Temple's bound or Lehmann's? 8 electrons in 6 orbitals of hydrazoic acid with its N2–N3 bond stretched to 2.10 Å

Hydrazoic acid (HN₃, SMILES N=[N+]=[N-], with its heavy atoms numbered from the left), with its N2–N3 bond stretched from 1.12 to 2.10 Å. It lies in the xy plane. Bond lengths in Å: N1–N2 1.19. We keep 8 electrons in 6 atom-centred combinations of RHF/def2-SVP orbitals, and freeze the other 14. They are 1 = sp(N2), 2 = s(N3), 3 = pz(N3), 4 = pz(N1), 5 = pz(N2), 6 = p(N3).
H = Σ h_pq E_pq + ½ Σ (pq|rs) (E_pq E_rs − δ_qr E_ps), where E_pq = a†_p↑ a_q↑ + a†_p↓ a_q↓. It is defined by these rounded integrals, in millihartree, with h_pq = h_qp and (pq|rs) = (qp|rs) = (rs|pq). Any others are small, and are set to zero.
h11 = −3562, h22 = −3727, h33 = −3236, h44 = −2272, h55 = −3116, h66 = −3370, h12 = −39, h16 = 59, h26 = 185, h35 = −5, h45 = −137
(11|11) = 796, (11|22) = 285, (11|33) = 281, (11|44) = 325, (11|55) = 677, (11|66) = 310, (22|22) = 684, (22|33) = 660, (22|44) = 158, (22|55) = 240, (22|66) = 684, (33|33) = 686, (33|44) = 158, (33|55) = 239, (33|66) = 642, (44|44) = 732, (44|55) = 388, (44|66) = 164, (55|55) = 745, (55|66) = 256, (66|66) = 744
(14|14) = 3, (15|15) = 106, (16|16) = 4, (23|23) = 136, (26|26) = 138, (36|36) = 36, (45|45) = 7
(11|12) = −12, (11|26) = −56, (11|35) = −4, (11|45) = −21, (22|16) = 19, (22|26) = 4, (22|34) = 3, (22|35) = −3, (22|45) = −4, (33|16) = 17, (33|26) = −7, (33|34) = 3, (33|35) = −3, (33|45) = −3, (44|12) = −6, (44|26) = −18, (44|35) = −4, (44|45) = −11, (55|12) = −14, (55|26) = −40, (55|35) = −9, (55|45) = −10, (66|12) = 3, (66|16) = 19, (66|26) = −15, (66|34) = 3, (66|45) = −4
(12|26) = 6, (14|15) = −11, (15|23) = 9, (15|25) = −4, (15|36) = −4, (16|26) = 7, (23|36) = −6, (23|56) = −3

The aim is a narrow proved window on the lowest singlet level of one symmetry. The exact low levels and their states were computed first, by diagonalization. No proof relies on them, but they were used to pose the problem, and help to choose the symmetry, where to start, which bounds to try or keep and when to stop. A ket such as |222ud0⟩ is the normalized, spin-adapted configuration with those occupations n1, n2, …, where u and d are single electrons that raise and lower the running spin by ½ (Condon–Shortley phases, creators in orbital order). Numbers are shown rounded, so 0.00 need not be exactly zero, and bounds are rounded outwards. Any number whose inputs aren't all shown comes from unrounded values, and a list of the lowest or largest may stop within a tie.

Setting up
Every term of H conserves the parity of n3 + n4 + n5. E₁ ≤ E₂ ≤ … are the levels of H on the 57 singlet configurations of 8 electrons with n3 + n4 + n5 even.
Measure energies from ⟨222ud0|H|222ud0⟩ = −15760. The mean field of |222ud0⟩, F_pq = h_pq + Σ_r n_r [(pq|rr) − ½(pr|rq)], has F11 = −686.5, F22 = −891, F33 = −407, F44 = −242.5, F55 = −153, F66 = 144, F12 = −69, F16 = 125, F26 = 11, F34 = 9, F35 = −30.5 and F45 = −192.5.
The lowest diagonal energies:
  |222ud0⟩ at 0
  ⟨220ud2|H|220ud2⟩ = 2F66 − 2F33 + (33|33) + (66|66) − 4(33|66) + 2(36|36) = 2·144 + 2·407 + 686 + 744 − 4·642 + 2·36 = 36 (pz(N3)² → p(N3)²)
  |u2du2d⟩ at 188.5, |u2ud2d⟩ at 231.5

A trial state for E₁
Let ψ be the normalized lowest state in a trial space of selected configurations, with the mean μ (an upper bound), the residual r = (H − μ)ψ and the variance σ² = |r|². Select |222ud0⟩. Then μ = 0.0 and σ² = 202000. Adding a configuration f, with residual r and Δ = H_ff − μ, should lower μ by the second-order gain √(Δ²/4 + r²) − Δ/2 ≈ r²/Δ. Each addition cancels its share of σ², but brings new residuals.
Candidates to add:
  |222200⟩ (pz(N2) → pz(N1)): r = −273, Δ = 254, gain 174, share 37%
  |222020⟩ (pz(N1) → pz(N2)): r = −272, Δ = 433, gain 131, share 37%
  |220ud2⟩: r = 36, Δ = 36, gain 22, share 0.6%
  |u22udd⟩ (sp(N2) → p(N3)): r = 153, Δ = 627.5, gain 35, share 12%
Add |222200⟩, |222020⟩ and |u22udd⟩, the best three of these for μ. Then μ = −270.26 and σ² = 53100. If the first level is E and the second is at least β > μ, then ⟨(H − E)(H − β)⟩ ≥ 0 gives Temple's bound E ≥ μ − σ²/(β − μ), whose last term is the loss.

How many states to follow
The eigenvalues θ₁ ≤ θ₂ ≤ … of H in a trial space of selected configurations (Ritz values) bound the levels from above. Their unit vectors φ_k, with the largest coefficient positive, have residuals r_k = (H − θ_k)φ_k outside that space. Select |222ud0⟩, |220ud2⟩, |u2du2d⟩, |u2ud2d⟩, |222200⟩, |222020⟩, |u22udd⟩ and |220202⟩. Their matrix's lower triangle:
  |222ud0⟩: 0
  |220ud2⟩: 36, 36
  |u2du2d⟩: −2.8, −2.8, 188.5
  |u2ud2d⟩: −4.9, −4.9, 30.3, 231.5
  |222200⟩: −273, 0, 0, 0, 254
  |222020⟩: −271.5, 0, 0, 0, 7, 433
  |u22udd⟩: 153, 0, −27, 15.5, 0, 0, 627.5
  |220202⟩: 0, −275.8, 0, 0, 36, 0, 0, 268
The lowest Ritz values are −278.9, −139.0, 170.8, 247.2 and 311.8, and |r₁|² = 46200. As no β can pass θ₂, Temple's bound for φ₁ must lose at least 46200/140 = 330. Lehmann's bound is Temple's for m states at once. If level m + 1 is at least β > θ_m, then levels 1 to m are at least the eigenvalues, in order, of the matrix L_kl = θ_k δ_kl − r_k·r_l/√((β − θ_k)(β − θ_l)).
Up to E₅, the exact levels have gaps of over 25 above E₁, E₂, E₃ and E₄. A proof was sought for each. To show Lehmann's bound, the gap above E₃ was picked, by comparing the results for two or more states. So follow three states.

A lower bound on E₄
Onsager's argument and a short sum of squares were tried first, without success. Bounds on E₄ were sought with six model spaces from a greedy search, and the one below was picked by its result. Another on E₄ reached β = −3 (computed), but the simpler proof is kept. Gershgorin's theorem, with positive weights w, comes from a square (w_g c_f ± w_f c_g)² in the amplitudes of each two coupled configurations. Outside a chosen model space, it puts H above the diagonal matrix G_f = H_ff − R_f/w_f, with R_f = Σ |H_fg| w_g over the others outside. If the model space has m configurations, then by min-max level m + 1 is at least the lowest row G_f.
Take |222ud0⟩, |220ud2⟩ and |u2ud2d⟩ as the model space. Equal weights give:
  |u2du2d⟩: 188.5 − (188.5 to |u2d2ud⟩ + 90 to |02ud22⟩ + 81.5 to |2udu2d⟩ + 188.6 to 13 others) = −360
  |222200⟩: 254 − (176.8 to |u2220d⟩ + 138 to |202202⟩ + 106 to |022220⟩ + 162.6 to 9 others) = −329
  |2u2udd⟩: 554.5 − (236.4 to |2u220d⟩ + 235.15 to |2u202d⟩ + 125.57 to |2u2dud⟩ + 339.8 to 12 others) = −382.4
The other 51 rows are at least −325. So E₄ ≥ −383. No weights can lift every row above a configuration's second-order energy, the lowest root of t = H_ff − Σ H_fg²/(H_gg − t), since each neighbour g needs w_g ≥ |H_fg| w_f/(H_gg − t). The lowest root, for |u2du2d⟩, is t = 188.5 − 188.5²/(382 − t) − 76²/(377 − t) − 90²/(924 − t) − … = 46. The true limit for weights is −42 (computed), the lowest level outside the model space if every coupling is made negative. To reach a target t, start at w = 1 and keep raising each weight to the first whole number above R_f/(H_ff − t).
Take the target t = −60, which bisection finds to be the highest multiple of 5 that weights of up to 40 reach. 13 rows fall short, the worst needing 548/248.5 = 2.2 for |u2du2d⟩, 583/314 = 1.9 for |222200⟩ and 681/422 = 1.6 for |22u2d0⟩. The weights settle at 37 for |u2du2d⟩; 29 for |u2d2ud⟩; 24 for |22u2d0⟩; 20 for |22ud20⟩; 17 for |u2u2dd⟩; 15 for |222200⟩; 2 to 13 for 40 more; 1 elsewhere. For example:
  |u2du2d⟩: 188.5 − (188.5·29 to |u2d2ud⟩ + 76·20 to |22ud20⟩ + 2169 to 14 others)/37 = −59
  |u2d2ud⟩: 382 − (188.5·37 to |u2du2d⟩ + 119.5·17 to |u2u2dd⟩ + 3761 to 18 others)/29 = −58
So E₄ ≥ −60.

Trial states for E₁
Select |222ud0⟩, |220ud2⟩, |u2du2d⟩, |u2ud2d⟩, |222200⟩, |222020⟩, |u22udd⟩ and |220202⟩, and follow three states. Then θ = (−278.9, −139.0, 170.8) and |r|² = (46200, 80000, 86000). Here φ₁ = 0.81|222ud0⟩ + 0.42|222200⟩ + 0.30|222020⟩ − 0.21|220ud2⟩ + …; φ₂ = 0.81|220ud2⟩ + 0.54|220202⟩ + 0.21|222ud0⟩ + 0.10|222020⟩ + …; φ₃ = 0.89|u2du2d⟩ − 0.46|u2ud2d⟩ + 0.07|u22udd⟩ + 0.02|222200⟩ + …. With β = −60, which isn't above θ₃, there's no bound yet.
Large residuals:
  |22ud20⟩: H_ff = 377, r₁ = 34, r₂ = 10, r₃ = −0.89·76 − 0.46·132 + 0.0074·35 + 0.0070·13 = −128
  |220022⟩: H_ff = 491, r₁ = 67, r₂ = −0.806·274 + 0.54·7 + 0.096·36 = −214, r₃ = −0.50
  |2udu2d⟩: H_ff = 985, r₁ = −1.3, r₂ = 3.7, r₃ = 0.89·81.5 + 0.46·6.1 + 0.0027·4.2 = 75
  |202ud2⟩: H_ff = 1038, r₁ = 84, r₂ = 0.806·136 + 0.205·138 + 0.041·7.3 = 138, r₃ = 0.91
  |u2220d⟩: H_ff = 991, r₁ = 0.419·176.8 + 0.137·229 = 105, r₂ = 26, r₃ = −11
  |u2202d⟩: H_ff = 753, r₁ = 0.30·177 + 0.14·214 + 0.010·15 + 0.0049·8.5 = 83, r₂ = 26, r₃ = −27
  |u2u2dd⟩: H_ff = 528, r₁ = 5.5, r₂ = 7.4, r₃ = −0.46·177.5 − 0.89·9.5 − 0.065·12 + 0.024·6.9 + … = −90
  |u2d2ud⟩: H_ff = 382, r₁ = 0.13, r₂ = 3.1, r₃ = 0.886·188.5 + 0.46·9.5 + 0.024·4 − 0.0013·4 = 171.5
  |02ud22⟩: H_ff = 924, r₁ = 2.7, r₂ = 2.1, r₃ = −0.886·90 − 0.458·155.5 − 0.065·4.9 = −151
Add all but |220022⟩ and |202ud2⟩, the best seven of these for θ₃. Then θ = (−297.95, −140.7, −21.1) and |r|² = (33400, 78200, 33900).
Large residuals:
  |22u2d0⟩: H_ff = 362, r₁ = −40, r₂ = −12, r₃ = 119
  |220022⟩: H_ff = 491, r₁ = 60, r₂ = −216, r₃ = −5.6
  |2ud2ud⟩: H_ff = 960, r₁ = 2.3, r₂ = −3.1, r₃ = −43
  |2uud2d⟩: H_ff = 887, r₁ = 5.2, r₂ = 4.4, r₃ = −54
  |202ud2⟩: H_ff = 1038, r₁ = 86, r₂ = 134, r₃ = 12
  |20ud22⟩: H_ff = 1383, r₁ = −8.2, r₂ = −3.8, r₃ = 44
  |u22dud⟩: H_ff = 516.5, r₁ = −108, r₂ = −26, r₃ = 11
  |02u2d2⟩: H_ff = 1326, r₁ = −5.6, r₂ = −4.7, r₃ = 101
Add all but |202ud2⟩ and |u22dud⟩, the best six of these for the window on E₁. Then θ = (−308.0, −208.5, −76.5) and |r|² = (21300, 37100, 6940). With β = −60, L11 = −308.0 − 21300/248 = −394, L22 = −208.5 − 37100/148.5 = −458, L33 = −76.48 − 6936/16.48 = −497.4, L12 = −18000/√(248·148.5) = −94, L13 = −873/√(248·16.48) = −14 and L23 = −3920/√(148.5·16.48) = −79.2. Its eigenvalues give E₁ ≥ −588, E₂ ≥ −444 and E₃ ≥ −319. From here, aim for a window of at most 10 on E₁.
The largest |r| are 145 on |202ud2⟩, 102 on |u22dud⟩ and 80 on |202202⟩. Totals above each cut:
  above 50: seven configurations, gain 19, 29, 2.7, share 92%, 98%, 53%
  above 30: nine configurations, gain 19, 29, 5.4, share 93%, 98%, 87%
  above 10: 16 configurations, gain 20, 29, 6.0, share 99.6%, 99.5%, 96%
  above 3: 24 configurations, gain 20, 29, 6.3, share 99.96%, 99.96%, 99.8%
Here the gains are second-order estimates, and the shares are parts of |r|², for each state in turn. This step's goal is to bring the window on E₁ below 9.2. Of the cuts on |r| that were tried (100, 50, 30 and 10), take the highest that meets the goal. Add all above 30, and then any whose new residuals are above it, which takes the trial space from 21 to 31 configurations. Then θ = (−332.7, −240.6, −82.1) and |r|² = (1910, 962, 1220). With β = −60, L11 = −332.74 − 1915/272.7 = −339.76, L22 = −240.59 − 962/181 = −245.9, L33 = −82.1 − 1220/22.1 = −137, L12 = −575/√(272.7·181) = −2.6, L13 = 403/√(272.7·22.1) = 5.2 and L23 = 158/√(181·22.1) = 2.5. Its eigenvalues give E₁ ≥ −340.0, E₂ ≥ −245.9 and E₃ ≥ −137.

Result
Here φ₁ = 0.77|222ud0⟩ + 0.41|222200⟩ + 0.30|222020⟩ − 0.19|u22udd⟩ + …; φ₂ = 0.80|220ud2⟩ + 0.46|220202⟩ + 0.30|220022⟩ + 0.13|222ud0⟩ + …; φ₃ = 0.49|u2du2d⟩ − 0.48|u2ud2d⟩ + 0.37|22ud20⟩ − 0.37|u2d2ud⟩ + ….
So E₁ lies in [−340, −332.7], a window of 7.3. Also E₂ lies in [−245.9, −240.5] and E₃ lies in [−137, −82.1]. Diagonalization gives E₁ = −333.8, E₂ = −241.5, E₃ = −83 and E₄ = 129 (computed). Even with the exact E₂ as β, Temple's bound for φ₁ would lose 1910/91 = 21.
The bootstrap bounds an operator from below by writing it, at fixed electron number and spin, as a constant plus spin-summed squares |O|² = O†O of combinations of aa, a†a† or a†a (the P, Q and G conditions). Its certificates are checked exactly but not printed. The bootstrap of H itself was also solved along the way, and gives the unused bound E₁ ≥ −337, which is tighter than the −340 used above.